A particle in a heptomino

· · A ·
B · C ·
D E F G

A to G are unit squares. Bound the lowest eigenvalue λ of the continuum −∇² in the lettered region, with ψ = 0 on its walls. How is the kinetic energy shared between the directions?

Bounds, including the ranges in percent, are rounded outwards (lower ones down, upper ones up). Gaps and those ranges come from the printed bounds.

Enlarging the region lowers λ, so the enclosing 4×3 box gives λ ≥ π²(1/16 + 1/9) ≥ 1.713. Rounding it into a disc of the same area 7 also lowers it (Faber–Krahn), so λ ≥ 2.4048²π/7 ≥ 2.595. Along a wall-to-wall chord of length ℓ, the kinetic energy is at least π²/ℓ² per unit probability. Summed over the axis-parallel chords through a point, 1/ℓ² is 1/16 + 1/9 = 25/144 in F; 1/16 + 1/4 = 5/16 in D; 1/16 + 1 = 17/16 in E and G; 1/9 + 1 = 10/9 in A and C; 1/4 + 1 = 5/4 in B. So λ ≥ 25π²/144 ≥ 1.713.

The inscribed 4×1 rectangle DEFG gives λ ≤ 17π²/16 ≤ 10.49. A better trial state mixes the normalized ground states of three rectangles, each extended by zero: u₁ on DEFG (4×1, level 10.49), u₂ on ACF (1×3, level 10.97) and u₃ on BD (1×2, level 12.34). Where they overlap, (∫uᵢuⱼ, ∫∇uᵢ·∇uⱼ) is (0.207, 0.356) for u₁u₂; (0.144, 0.445) for u₁u₃. These are rounded to the safe side, and ψ = 10u₁ + 8u₂ + 3u₃ has ∫ψ² ≥ 214.76 and ∫|∇ψ|² ≤ 1945.8, so λ ≤ 9.061.

Hersch's method gives each shared edge its own number p, and adds p∫ψ² over that edge to the energy on one side and −p∫ψ² on the other, which changes nothing in total. Each square then separates into intervals with these Robin coefficients at their ends (∞ at walls), and λ is at least the lowest square's level. The table gives each interval's two coefficients and its ground state, with rounded constants and coordinates measured within the square, and adds up the exact levels, each rounded down.

square | x ends: ground state | y ends: ground state | level ≥
A | (∞, ∞): sin(πx) | (−1.7, ∞): sinh(1.55(1−y)) | 9.86 − 2.42 = 7.44
B | (∞, ∞): sin(πx) | (−1.7, ∞): sinh(1.55(1−y)) | 9.86 − 2.42 = 7.44
C | (∞, ∞): sin(πx) | (−1.6, 1.7): sinh(1.60(1−y) + 1.7) | 9.86 − 2.55 = 7.31
D | (∞, 0): sin(πx/2) | (∞, 1.7): sin(2.22y) | 2.46 + 4.94 = 7.40
E | (0, −1.4): cosh(1.54x) | (∞, ∞): sin(πy) | −2.36 + 9.86 = 7.50
F | (1.4, 1.7): cos(1.56x − 0.73) | (∞, 1.6): sin(2.20y) | 2.43 + 4.83 = 7.26
G | (−1.7, ∞): sinh(1.55(1−x)) | (∞, ∞): sin(πy) | −2.42 + 9.86 = 7.44

Hence λ ≥ 7.26, set by F. Subdividing tightens this. Each row below uses the optimal p on its grid for the lower bound, and Rayleigh–Ritz with piecewise biquadratic functions for the upper one. Graded parts grow as 1:3:5:… from both ends.

parts per side | numbers p | functions | lower | upper | gap/upper | time
1 | 6 | 13 | 7.33 | 8.23 | 11% | 6 ms
2 equal | 40 | 81 | 7.44 | 8.09 | 8.0% | 10 ms
4 equal | 192 | 385 | 7.69 | 8.02 | 4.1% | 20 ms
8 equal | 832 | 1665 | 7.84 | 7.99 | 1.9% | 0.2 s
8 graded | 832 | 1665 | 7.909 | 7.975 | 0.83% | 70 ms
16 graded | 3456 | 6913 | 7.952 | 7.973 | 0.26% | 0.3 s

The certificate's 7.26 closes 87% of the gap between Faber–Krahn's 2.595 and the upper bound 7.973.

Let T be the ground state's kinetic energy along the x axis. Multiplying that term by t is the same as dividing lengths along the axis by √t, and the new level is at most 7.973 + (t − 1)T.

t | lower | upper | hence
0.25 | 3.3972 | 3.4025 | T ≤ 6.11
0.64 | 6.350 | 6.372 | T ≤ 4.51
0.81 | 7.235 | 7.264 | T ≤ 3.89
1.21 | 8.488 | 8.522 | T ≥ 2.45
1.44 | 8.929 | 8.962 | T ≥ 2.17
4 | 11.428 | 11.454 | T ≥ 1.15

With 7.952 ≤ λ ≤ 7.973, T is 30% to 49% of λ along x (the best trial state has 38.9%).